Using the spin of an open shell in a 2-RDM bound: 6 electrons in 6 orbitals of the triplet C=C([N])F with its C2–N bond stretched to 1.65 Å

The triplet C₂H₂FN (SMILES C=C([N])F, with its heavy atoms numbered from the left), with its C2–N bond stretched from 1.26 to 1.65 Å. It lies in the xy plane. Bond lengths in Å: C1–C2 1.40. We keep 6 electrons in 6 atom-centred combinations of ROHF/6-31G* orbitals of the triplet, and freeze the other 24. They are 1 = sp(C2→N), 2 = sp(N→C2), 3 = pz(C1), 4 = pz(C2), 5 = p(N), 6 = pz(N).

H = Σ h_pq E_pq + ½ Σ (pq|rs)(E_pq E_rs − δ_qr E_ps), where E_pq = a_p†a_q + b_p†b_q, and a and b annihilate up and down electrons. Our bounds are for this finite model, defined by these rounded integrals, with h_pq = h_qp, (pq|rs) = (qp|rs) = (rs|pq) and all others zero. All energies are in millihartree.
h11 = −2604, h22 = −2947, h33 = −1596, h44 = −2199, h55 = −2643, h66 = −2644, h12 = −344, h15 = 15, h25 = 7, h34 = −116, h36 = 3, h46 = −72
(11|11) = 783, (11|22) = 464, (11|33) = 294, (11|44) = 599, (11|55) = 370, (11|66) = 368, (22|22) = 852, (22|33) = 208, (22|44) = 341, (22|55) = 671, (22|66) = 678, (33|33) = 590, (33|44) = 328, (33|55) = 193, (33|66) = 189, (44|44) = 627, (44|55) = 290, (44|66) = 292, (55|55) = 692, (55|66) = 630, (66|66) = 709
(12|12) = 13, (13|13) = 2, (14|14) = 67, (15|15) = 4, (16|16) = 3, (24|24) = 2, (25|25) = 55, (26|26) = 55, (34|34) = 6, (45|45) = 1, (46|46) = 2, (56|56) = 35
(11|12) = 22, (11|15) = 1, (11|34) = −18, (11|46) = 2, (22|12) = 3, (22|15) = −1, (22|25) = 1, (22|34) = −5, (22|36) = 2, (33|15) = −9, (33|25) = −6, (33|34) = −7, (33|36) = 2, (33|46) = −4, (44|12) = 3, (44|15) = −2, (44|25) = −2, (44|34) = −10, (44|46) = −7, (55|12) = −9, (55|15) = −1, (55|25) = 1, (55|34) = −3, (55|36) = 2, (55|46) = −4, (66|12) = −9, (66|15) = −1, (66|25) = 1, (66|34) = −3, (66|36) = 2, (66|46) = −5
(12|46) = 4, (13|14) = −8, (13|16) = −1, (13|26) = −1, (14|16) = 7, (14|24) = 2, (14|26) = 13, (14|45) = 1, (15|25) = 2, (15|34) = −1, (16|24) = 2, (16|26) = 1, (24|26) = 4, (25|34) = −1

How cheaply can we narrow the window on the energy E of the lowest triplet, and how much comes from its spin alone? The variational 2-RDM (two-electron reduced density matrix) lower bound, or bootstrap, is a semidefinite program. Its unknowns are the one- and two-body moments (expectation values), and it minimizes ⟨H⟩ under conditions that the true state meets. The moments that it finds, the minimizer, need not be those of any state. They can be taken real, and averaged over spin rotations and the changes of orbitals' signs that leave H unchanged. For an open shell, averaging over rotations makes the program smaller but the bound weaker. We start with the sum rules ⟨N⟩ = 6, ⟨E_pq N⟩ = 6⟨E_pq⟩ and ⟨S²⟩ = 2, and with ⟨O†O⟩ ≥ 0 for every O that removes two electrons (the P condition), adds two (Q) or moves one (G). Our plan from the start is to take the state with Sz = S in place of the average over rotations. In the first step we compare that with some cheap conditions, and then we set a target for the gap. At each later step we try further conditions, going on to larger ones, up to a limit, if none gains much. We shortlist them by their results, and from that list keep the cheapest that meets the target, or else the cheapest that gains at least two thirds as much as the best.

For orbital 1, say, α1 = a1†a1, β1 = b1†b1, α1′ = 1 − α1, n1 = E11, q1 = n1 − 1, S1 is its spin, and s1 projects on single occupation. A configuration lists the number of electrons in each orbital. The upper bound comes from a trial state, here the lowest triplet eigenvector, at −9597.03. Its main configurations, with their weights rounded down, are 111111 42.2%, 021111 14.4%, 201111 10.5%, 112011 8.1%, 110211 7.9%, 020211 3.2%. Numbers are computed in floating point unless they are called proved. Proved bounds are rounded outwards. Unproved energies and gains can be off by 1 in their last digit, as we round them so that they add up. Working uses the printed numbers, an expectation value given without working uses the unrounded moments, and a 0 may be a small number rounded.

Step 1. P, Q and G give −9612.59, which leaves a gap of 15.56. We show a few of the moments, rounded, in units of 10⁻⁴. We mostly pick ones that differ a lot from the trial state's, or that a test below depends on.
moment | meaning | trial state | minimizer
q4q6 | excess electrons in pz(C2) times excess electrons in pz(N) | −524 | −687
S2·S5 | spin correlation of sp(N→C2) and p(N) | 519 | 864
S2·S6 | spin correlation of sp(N→C2) and pz(N) | 504 | 780
S3·S5 | spin correlation of pz(C1) and p(N) | 700 | 958
S4·S6 | spin correlation of pz(C2) and pz(N) | −1220 | −1679
E64 | an electron from pz(C2) to pz(N) | 2974 | 3500
E41² | a pair from sp(C2→N) to pz(C2) | −73 | −268
Against the trial state, the minimizer changes the terms of H that move no electrons by −21.2. Among the others, it saves most on moving an electron from pz(C2) to pz(N) (−9.5).

In this step we search separately for inequalities that involve the total spin, and reserve up to two numbered tests for them, even if other kinds of test promise more. To find the other numbered tests, we scan thousands of simple inequalities at the minimizer, and pick a few that it breaks, favouring short ones with a large estimated gain.

(1) While p(N) holds one electron, the other orbitals have spin ½ or 3/2, to make 1 in all. Then S5·S = ½(S² + S5² − (S − S5)²) is 1 or −½. So S5·S ≤ s5.
⟨S5·S⟩ = ⟨¾ s5 + S1·S5 + S2·S5 + S3·S5 + S4·S5 + S5·S6⟩ = ¾(9993) + (−881) + 864 + 958 + (−241) + 2212 ≈ 10407
⟨s5 − S5·S⟩ = 9993 − 10407 = −414, which is impossible. The trial state gives 57.

(2) Let T = S3 + S4 + S6, the spin of pz(C1), pz(C2) and pz(N), and R = S − T. They must couple to spin 1, so T·S = ½(S² + T² − R²) is 0 if T² = 0, and otherwise has these ranges: T² = ¾, −½ to 1; T² = 2, −1 to 2; T² = 15/4, −3/2 to 5/2. So 4 T² − 3 T·S ≥ 0.
⟨T²⟩ = ⟨¾ s3 + ¾ s4 + ¾ s6 + 2 S3·S4 + 2 S3·S6 + 2 S4·S6⟩ = ¾(7454) + ¾(6916) + ¾(9155) + 2(−4798) + 2(1090) + 2(−1679) ≈ 6870
⟨T·R⟩ = ⟨S1·S3 + S2·S3 + S3·S5 + S1·S4 + S2·S4 + S4·S5 + S1·S6 + S2·S6 + S5·S6⟩ = −442 + 417 + 958 + 424 + (−436) + (−241) + (−849) + 780 + 2212 = 2823
With T·S = T² + T·R, ⟨4 T² − 3 T·S⟩ = ⟨T² − 3 T·R⟩ = 6870 − 3(2823) = −1599, which is impossible. The trial state gives 379.

(3) X = α3 + α4 + α6 − 1 takes integer values, so X(X − 1) ≥ 0.
⟨½X(X − 1)⟩ = ⟨1 − α3 − α4 − α6 + α3α4 + α3α6 + α4α6⟩ = 10000 − 4966 − 4880 − 5148 + 225 + 2883 + 1783 = −103, which is impossible. The trial state gives 12.4.

Erdahl's T1 condition is ⟨O†O + OO†⟩ ≥ 0 for any sum O of products of three annihilators. The three-body terms cancel. T2 is like T1, but for products of a creator followed by two annihilators. T2′ extends T2 by letting each of its two squares add its own single annihilators, on any of the same orbitals, to O. Braces limit O to some orbitals. Three sets in braces give the orbitals for each of O's three factors. Doublet or quartet limits O to that spin. We can ask that a few orbitals have a positive reduced density matrix, with only the electron numbers and spins that the other orbitals can complete. Its higher moments are new unknowns, shared with any other condition on those orbitals.
A condition's cost is its number of Lagrange multipliers: one for an equation or inequality, and r(r + 1)/2 for each spin block with r rows, which makes 2034 for P, Q and G. Its least eigenvalue is that of its matrix at the current minimizer, in the moments' units, with a row for each distinct product of operators. Its gain is the rise in the bound when we add it and solve again. A density matrix has a row for each allowed state. Higher moments are chosen to make the least eigenvalue as large as possible, even where kept conditions share them.
Instead of averaging over rotations, we can take the member |ψ⟩ of the multiplet with Sz = S. Its up and down moments are then separate unknowns, the sum rules say that N↑ − 4, N↓ − 2 and S₊ = Σ a_p†b_p annihilate it, and each block has one change in Sz instead of one spin.
To search for good orbitals for a type of condition, we estimate the gains of many choices, solve with up to three of the most promising, and list the best. Other candidates may just take the orbitals of a numbered test. In all we solve with 15 conditions, and list 8.
condition | cost | least eigenvalue | gain
(1) alone | 1 | – | 0.66
(2) for every choice of orbitals | 20 | – | 0.47
density matrix of {3,4,6} | 103 | −10 | 2.41
quartet T2 on {1,2,3,4,6}†{3,6}{4,6} | 120 | −159 | 1.34
doublet T1 on {1,4}{5,6}{2,3,6} | 253 | −291 | 6.66
T2 on {1,2,5} | 423 | −202 | 3.40
T2′ on {1,2,5} | 606 | −203 | 3.42
P, Q and G for Sz = S | 5772 | – | 11.31
Taking Sz = S gains most in this table, but we put a low cap on the others' cost. Adding all of T1 instead would gain 12.86 at a cost of 2695. As planned, we take Sz = S from now on, and the gap falls to 4.25. We set a target of 0.5.

Step 2.
moment | meaning | trial state | minimizer
α2 − β2 | spin density of sp(N→C2) | 1143 | 1255
α3 − β3 | spin density of pz(C1) | 2323 | 2445
S1·S4 | spin correlation of sp(C2→N) and pz(C2) | 295 | 370
S4·S6 | spin correlation of pz(C2) and pz(N) | −1220 | −1327
E64 | an electron from pz(C2) to pz(N) | 2974 | 3062

The negative eigenvalues of the whole T1 matrix, over spin orbitals, add up to −923 in those units, with most weight on products of the orbitals 124 (7%), 123 (7%), 134 (6%) and 234 (6%). Those of T2 add up to −4252, led by 1†12 (3%), 2†12 (3%), 4†12 (2%) and 1†34 (2%).

Spin-resolved P, Q and G count only the part of O|ψ⟩ whose spin equals its Sz = M ≥ 0. With O′ = [S₊, O] and O″ = [S₊, O′], its squared norm is ⟨O†O⟩ − ⟨O′†O′⟩/(2M + 2) + ⟨O″†O″⟩/(2(2M + 2)(2M + 3)).
(4) O = a1a2 leads to M = 0, and has O′ = a2b1 + b2a1 and O″ = −2 b2b1.
⟨O†O⟩ = ⟨α1α2⟩ = 50
⟨O′†O′⟩ = ⟨β1α2 + α1β2 − 2 a1†b2†b1a2⟩ = 3715 + 2510 − 2(3051) = 123
⟨O″†O″⟩ = ⟨4 β1β2⟩ = 4(0) = 0
So the part with that spin has a squared norm proportional to 12⟨O†O⟩ − 6⟨O′†O′⟩ + ⟨O″†O″⟩ = 12(50) − 6(123) + 0 = −138, which is impossible. The trial state gives 20.2.

We solve with 12 conditions, and list 9.
condition | cost | least eigenvalue | gain
(4) alone | 1 | – | 0.07
T1 on {1,3,4} | 92 | −9.0 | 0.22
density matrix of {1,2,4} | 205 | – | 1.09
T2′ on {3,4}†{2}{1,2} | 278 | −30 | 0.48
T2 on {3,4,5,6}†{1,2}{1,2} | 440 | −34 | 0.88
density matrices of {1,2,3}, {1,2,4}, {1,2,6} and {3,4,6} | 820 | – | 2.03
spin-resolved Q | 906 | −17 | 0.15
spin-resolved P | 906 | −22 | 0.14
spin-resolved G | 3960 | −55 | 0.64
We keep the density matrices of {1,2,3}, {1,2,4}, {1,2,6} and {3,4,6}, and the gap falls to 2.22.

Step 3. The unit is now 10⁻⁵.
moment | meaning | trial state | minimizer
α3 − β3 | spin density of pz(C1) | 23230 | 25544
α4 − β4 | spin density of pz(C2) | −13421 | −14632
S4·S6 | spin correlation of pz(C2) and pz(N) | −12197 | −13401
E64 | an electron from pz(C2) to pz(N) | 29738 | 30862
E52² | a pair from sp(N→C2) to p(N) | −1 | −88

The negative eigenvalues of T1 add up to −7001, led by 124 (6%), 134 (6%), 234 (5%) and 256 (4%). Those of T2 add up to −31187, led by 1†34 (2%), 1†12 (2%), 4†13 (2%) and 4†16 (2%).

(5) O = b1†b2† leads to M = 0, and has O′ = b1†a2† + a1†b2† and O″ = 2 a1†a2†.
⟨O†O⟩ = ⟨1 − β1 − β2 + β1β2⟩ = 100000 − 53269 − 46233 + 82 = 580
⟨O′†O′⟩ = ⟨2 − α1 − β1 − α2 − β2 + β1α2 + α1β2 − 2 a1†b2†b1a2⟩ = 200000 − 41925 − 53269 − 58603 − 46233 + 36837 + 24977 − 2(30199) = 1386
⟨O″†O″⟩ = ⟨4 − 4 α1 − 4 α2 + 4 α1α2⟩ = 400000 − 4(41925) − 4(58603) + 4(610) = 328
So the part with that spin has a squared norm proportional to 12⟨O†O⟩ − 6⟨O′†O′⟩ + ⟨O″†O″⟩ = 12(580) − 6(1386) + 328 = −1028, which is impossible. The trial state gives 186.

(6) An orbital that is empty or doubly occupied acts as a spin ½ (Anderson's pseudospin), which adding a pair flips. W = ¼[(n2 − 1)(n5 − 1) − (E25² + E52²)] is a product of the pseudospins of sp(N→C2) and p(N). It is ¼ or −¾ if neither is singly occupied, and otherwise 0. So W ≤ ¼(1 − s5).
⟨¼(1 − s5) − W⟩ = ⟨¼ α2 + ¼ β2 − ¼ α2α5 − ¼ β2α5 − ¼ α2β5 − ¼ β2β5 + ½ α5β5 + a5†b5†b2a2⟩ = ¼(58603) + ¼(46233) − ¼(58242) − ¼(46185) − ¼(372) − ¼(37) + ½(36) + (−44) = −26, which is impossible. The trial state gives 0.8.

We solve with 15 conditions, and list 11.
condition | cost | least eigenvalue | gain
(6) alone | 1 | – | 0.01
(6) for every choice of orbitals | 30 | – | 0.01
T1 on {1,2,5} | 92 | −42 | 0.03
density matrix of {1,2,4} | 205 | – | 0.00
density matrix of {1,4,6} | 205 | – | 0.34
T2 on {1,2}†{4,6}{3,4,6} | 548 | −309 | 0.58
density matrices of {1,2,5}, {1,4,6}, {2,4,5} and {3,4,5} | 820 | – | 0.50
spin-resolved Q | 906 | −116 | 0.06
spin-resolved P | 906 | −108 | 0.04
T2′ on {1,2}†{3,6}{4,6} | 972 | −280 | 0.35
spin-resolved G | 3960 | −503 | 0.48
The last addition has cut the gain of the density matrix of {1,2,4} from 1.09 to 0.00. We keep T2 on {1,2}†{4,6}{3,4,6}, and the gap falls to 1.64.

Step 4.
moment | meaning | trial state | minimizer
q5q6 | excess electrons in p(N) times excess electrons in pz(N) | 0 | −166
α3 − β3 | spin density of pz(C1) | 23230 | 24382
α6 − β6 | spin density of pz(N) | 89825 | 89098
S4·S6 | spin correlation of pz(C2) and pz(N) | −12197 | −12811
E65² | a pair from p(N) to pz(N) | 0 | −88
Against the trial state, the minimizer changes the terms of H that move no electrons by −2.68. Among the others, it saves most on moving an electron from pz(C2) to pz(N) (−1.35), then a pair from sp(C2→N) to pz(C2) (−0.71).

The negative eigenvalues of T1 add up to −4763, led by 256 (5%), 124 (5%), 156 (5%) and 134 (5%). Those of T2 add up to −19303, led by 4†12 (2%), 1†12 (2%), 1†34 (2%) and 2†12 (2%).

(7) X = α5 + β5 + β6 − 1 takes integer values, so X(X − 1) ≥ 0.
⟨½X(X − 1)⟩ = ⟨1 − α5 − β5 − β6 + α5β5 + α5β6 + β5β6⟩ = 100000 − 99659 − 367 − 6507 + 44 + 6354 + 76 = −59, which is impossible. The trial state gives 0.8.

(8) W = ¼[(n5 − 1)(n6 − 1) + (E56² + E65²)] is a product of the pseudospins of p(N) and pz(N). It is ¼ or −¾ if neither is singly occupied, and otherwise 0. So W ≥ −¾(1 − s5).
⟨¾(1 − s5) + W⟩ = ⟨1 − α5 − β5 − ¼ α6 − ¼ β6 + (3/2) α5β5 + ¼ α5α6 + ¼ β5α6 + ¼ α5β6 + ¼ β5β6 + a6†b6†b5a5⟩ = 100000 − 99659 − 367 − ¼(95605) − ¼(6507) + (3/2)(44) + ¼(95330) + ¼(211) + ¼(6354) + ¼(76) + (−44) ≈ −39, which is impossible. The trial state gives 2.3.

We solve with 18 conditions, and list 12. From a long list like this one we also drop some at random, but never the best of all.
condition | cost | least eigenvalue | gain
(8) alone | 1 | – | 0.01
density matrix of {5,6} | 26 | – | 0.07
(8) for every choice of orbitals | 30 | – | 0.01
(7) for every choice of orbitals | 30 | – | 0.02
density matrix of {1,3,4} | 205 | – | 0.27
density matrices of {1,3,4}, {2,3,4}, {2,5,6} and {4,5,6} | 820 | – | 0.42
density matrices of {1,2,5}, {1,4,6}, {2,4,5} and {3,4,5} | 820 | – | 0.22
T2 on {1,2,3,4}†{5}{4,5,6} | 884 | −106 | 0.06
spin-resolved P | 906 | −48 | 0.02
spin-resolved Q | 906 | −65 | 0.04
T1 on {1,2,3,4,6} | 2660 | −170 | 0.68
spin-resolved G | 3960 | −279 | 0.27
We keep T1 on {1,2,3,4,6}, and the gap falls to 0.96.

Step 5. The unit is now 10⁻⁴.
moment | meaning | trial state | minimizer
α3 − β3 | spin density of pz(C1) | 2323 | 2399
α6 − β6 | spin density of pz(N) | 8983 | 8939
S1·S5 | spin correlation of sp(C2→N) and p(N) | −565 | −602
E64 | an electron from pz(C2) to pz(N) | 2974 | 3024
E65² | a pair from p(N) to pz(N) | 0 | −9

The negative eigenvalues of T1 add up to −266, led by 156 (8%), 256 (7%), 456 (5%) and 124 (5%). Those of T2 add up to −1098, led by 2†56 (2%), 1†56 (2%), 1†15 (2%) and 1†25 (2%).

(9) This tests the amplitude for moving a pair from p(N) to pz(N) with the T2′ operators u = a4†a5b5, v = a6†a5b5, w = α5′b6 and x = β5b6, writing (u,v) for ⟨u†v + vu†⟩.
(u,u) = ⟨α4′α5β5 + α4α5′β5′⟩ = ⟨α4 − α4α5 − α4β5 + α5β5⟩ = 4232 − 4210 − 24 + 3 = 1
(v,v) = ⟨α5β5α6′ + α5′β5′α6⟩ = ⟨α6 + α5β5 − α5α6 − β5α6⟩ = 9573 + 3 − 9544 − 27 = 5
(w,w) = ⟨α5′β6 + α5′β6′⟩ = ⟨1 − α5⟩ = 10000 − 9966 = 34
(x,x) = ⟨β5β6 + β5β6′⟩ = ⟨β5⟩ = 35
(u,v) = ⟨a6†a4 − a6†a4α5 − a6†a4β5⟩ = 1348 − 1343 − 3 = 2
(u,w) = ⟨a4†b6†b5a5⟩ = 2
(u,x) = ⟨−a4†b6†b5a5⟩ = −2
(v,w) = ⟨a6†b6†b5a5⟩ = −5
(v,x) = ⟨−a6†b6†b5a5⟩ = 5
(w,x) = ⟨β5 − α5β5⟩ = 35 − 3 = 32
For O = u − v − w + x, (O,O) = 1 + 5 + 34 + 35 − 2(2) − 2(2) + 2(−2) + 2(−5) − 2(5) − 2(32) = −21, which is impossible. The trial state gives 0.7.

We solve with 18 conditions, and list 12.
condition | cost | least eigenvalue | gain
(9) alone | 1 | – | 0.01
density matrices of {1,3,4}, {2,3,4}, {2,5,6} and {4,5,6} | 820 | – | 0.15
spin-resolved P | 906 | −4.0 | 0.03
spin-resolved Q | 906 | −4.3 | 0.03
T2 on {3,4,6}†{1,2}{1,2,5} | 1212 | −11 | 0.08
T2′ on {1,2,5} | 1896 | −6.1 | 0.04
T1 on {1,2,4,5,6} | 2660 | −11 | 0.18
spin-resolved G | 3960 | −7.8 | 0.17
T2 on {3,4,5,6}†{1,2}{1,2,3,5} | 5112 | −11 | 0.09
all of T1 | 8610 | −14 | 0.37
T2′ on {1,2,3,4} | 9912 | −2.8 | 0.07
T2 on {1,2,3,4,5,6}†{5,6}{1,2,5} | 10242 | −12 | 0.12
We keep all of T1, and the gap falls to 0.59.

Step 6.
moment | meaning | trial state | minimizer
α3 − β3 | spin density of pz(C1) | 2323 | 2358
α6 − β6 | spin density of pz(N) | 8983 | 8948
S1·S5 | spin correlation of sp(C2→N) and p(N) | −565 | −580
S4·S6 | spin correlation of pz(C2) and pz(N) | −1220 | −1244
E64 | an electron from pz(C2) to pz(N) | 2974 | 3009

The whole T1 matrix has hardly any negative part. The negative eigenvalues of T2 add up to −99, led by 1†12 (10%), 2†12 (8%), 6†26 (3%) and 3†34 (3%).

condition | cost | least eigenvalue | gain
spin-resolved Q | 906 | −2.5 | 0.01
spin-resolved P | 906 | −2.1 | 0.00
T1 on {1,2,4,5,6} | 2660 | 0.01 | 0.00
T2 on {3,4,6}†{1,2}{3,4,6} | 3312 | −0.97 | 0.00
spin-resolved G | 3960 | −5.5 | 0.08
T2′ on {1,3,4}†{1,2,3}{1,3,4} | 5034 | −0.34 | 0.00
T2′ on {1,2,3,4,6}†{1,3,4,6}{2,3,4,6} | 33350 | −6.9 | 0.36
We keep T2′ on {1,2,3,4,6}†{1,3,4,6}{2,3,4,6}, and the gap falls to 0.23.

That meets the target. All three spin-resolved conditions, in place of our additions, would leave 3.50. Leaving out each addition in turn would lose 0.01, 0.00, 0.00, 0.11 and 0.36. So all of T1, the costliest that the target can spare, could now be dropped, which would save 8610 and leave a gap of 0.34. For comparison, P, Q and G for Sz = S would leave 0.60 with all of T1 at a cost of 8610, or 0.11 with all of T2′ at a cost of 109632.

For the conditions that we kept, the Lagrange multipliers write H as a constant plus terms with nonnegative expectation values (a sum-of-squares certificate, too long to print). Rounding them and the trial state, checking in exact arithmetic and rounding the result outwards proves −9597.27 ≤ E ≤ −9597.03.
Evaluating the certificate in the trial state shows where the remaining gap is, rounded so as to add up: 0.01 in P, 0.10 in G, 0.03 in all of T1 and 0.09 in T2′ on {1,2,3,4,6}†{1,3,4,6}{2,3,4,6}. The other conditions have under 0.01 each.